Testing the harmonic approximation for a well between two plateaus

(a) A particle on the line has H = −d²/dx² + V with V = −2 tanh³x + 8 tanh²x (ħ²/2m = 1). E₀ is its lowest energy. Let C be the estimate of E₀ from the harmonic approximation at the minimum of V. Prove or refute the claim E₀ ≥ C.
(b) As in (a), with V = −2 tanh³x + 36 tanh²x.

Bounds are rounded outwards (lower ones down, upper ones up), and in the proof C is rounded towards E₀. Gaps and percentages come from the rounded numbers as printed.

(a) Put t = tanh x ∈ (−1, 1), so that t′ = 1 − t² and V = 8t² − 2t³, which tends to 10 on the left and 6 on the right.

V has its least value 0 at t = 0, where its second derivative in x is 16. So C = √8 = 2√2 > 2.828.

Take ψ = φ = e^(x/4) (sech x)^(5/2), so that ψ′/φ = 1/4 − 5t/2. Averaging over the normalized φ², (n + 5)⟨tⁿ⁺¹⟩ = n⟨tⁿ⁻¹⟩ + (1/2)⟨tⁿ⟩, so ⟨t⟩ = 1/10, ⟨t²⟩ = 7/40 and ⟨t³⟩ = 23/560. Then
  kinetic = ⟨25t²/4 − 5t/4 + 1/16⟩ = 35/32 − 1/8 + 1/16 = 33/32
  potential = ⟨−2t³ + 8t²⟩ = −23/280 + 7/5 = 369/280
and E₀ ≤ 33/32 + 369/280 = 2631/1120 < 2.350. That is less than C, so the claim is false.

A valid lower bound. For real W(x), integrating ‖ψ′ + Wψ‖² by parts gives H = A†A + U, with A = d/dx + W and U = V + W′ − W². As A†A ≥ 0, E₀ ≥ inf U, and a number lies under U if the difference can be written with no negative term. With W = bt³ + at, U = −b²t⁶ − (2ab + 3b)t⁴ − 2t³ + (−a² − a + 3b + 8)t² + a, and inf U is largest near a = 2.14 and b = −0.217. For W = 13t/6 − t³/4,
  W′ = 3t⁴/4 − 35t²/12 + 13/6 and W² = t⁶/16 − 13t⁴/12 + 169t²/36
  U = −t⁶/16 + 11t⁴/6 − 2t³ + 7t²/18 + 13/6
  U − 25/12 = −t⁶/16 + 11t⁴/6 − 2t³ + 7t²/18 + 1/12 = (t − 2/3)²[(50/153)(t + 17/30)² + t²(1 − t)(t/16 + 7/48) + 3127t²/2448] + (107/2916 − 2t/81) ≥ 0
so E₀ ≥ 25/12 > 2.083.

So 2.083 ≤ E₀ ≤ 2.350, a gap of 11% of the zero-point energy. Numerically (uncertified) E₀ ≈ 2.3367. On the same scale the lower bound misses it by 11%, and the upper by 0.57%. C ≈ 2.8284 lies above the numerical E₀ by 21% of that scale.

(b) Put t = tanh x ∈ (−1, 1), so that t′ = 1 − t² and V = 36t² − 2t³, which tends to 38 on the left and 34 on the right.

V has its least value 0 at t = 0, where its second derivative in x is 72. So C = 6.

Take ψ = φ = sech⁶x, so that ψ′/φ = −6t. Averaging over the normalized φ², (n + 12)⟨tⁿ⁺¹⟩ = n⟨tⁿ⁻¹⟩, so ⟨t²⟩ = 1/13 and ⟨t³⟩ = 0. Then
  kinetic = ⟨36t²⟩ = 36/13
  potential = ⟨−2t³ + 36t²⟩ = 36/13
and E₀ ≤ 36/13 + 36/13 = 72/13 < 5.539. That is less than C, so the claim is false.

A valid lower bound. With W = bt³ + at, U = −b²t⁶ − (2ab + 3b)t⁴ − 2t³ + (−a² − a + 3b + 36)t² + a, and inf U is largest near a = 5.44 and b = −0.155. For W = 87t/16 − t³/8,
  W′ = 3t⁴/8 − 93t²/16 + 87/16 and W² = t⁶/64 − 87t⁴/64 + 7569t²/256
  U = −t⁶/64 + 111t⁴/64 − 2t³ + 159t²/256 + 87/16
  U − 87/16 = −t⁶/64 + 111t⁴/64 − 2t³ + 159t²/256 = (256/159)t²(t − 159/256)² + (1/64)t⁴(t + 1)(1 − t) + 553t⁴/5088 ≥ 0
so E₀ ≥ 87/16 > 5.437.

So 5.437 ≤ E₀ ≤ 5.539, a gap of 1.8% of the zero-point energy. Numerically (uncertified) E₀ ≈ 5.5189. On the same scale the lower bound misses it by 1.5%, and the upper by 0.36%. C = 6 lies above the numerical E₀ by 8.7% of that scale.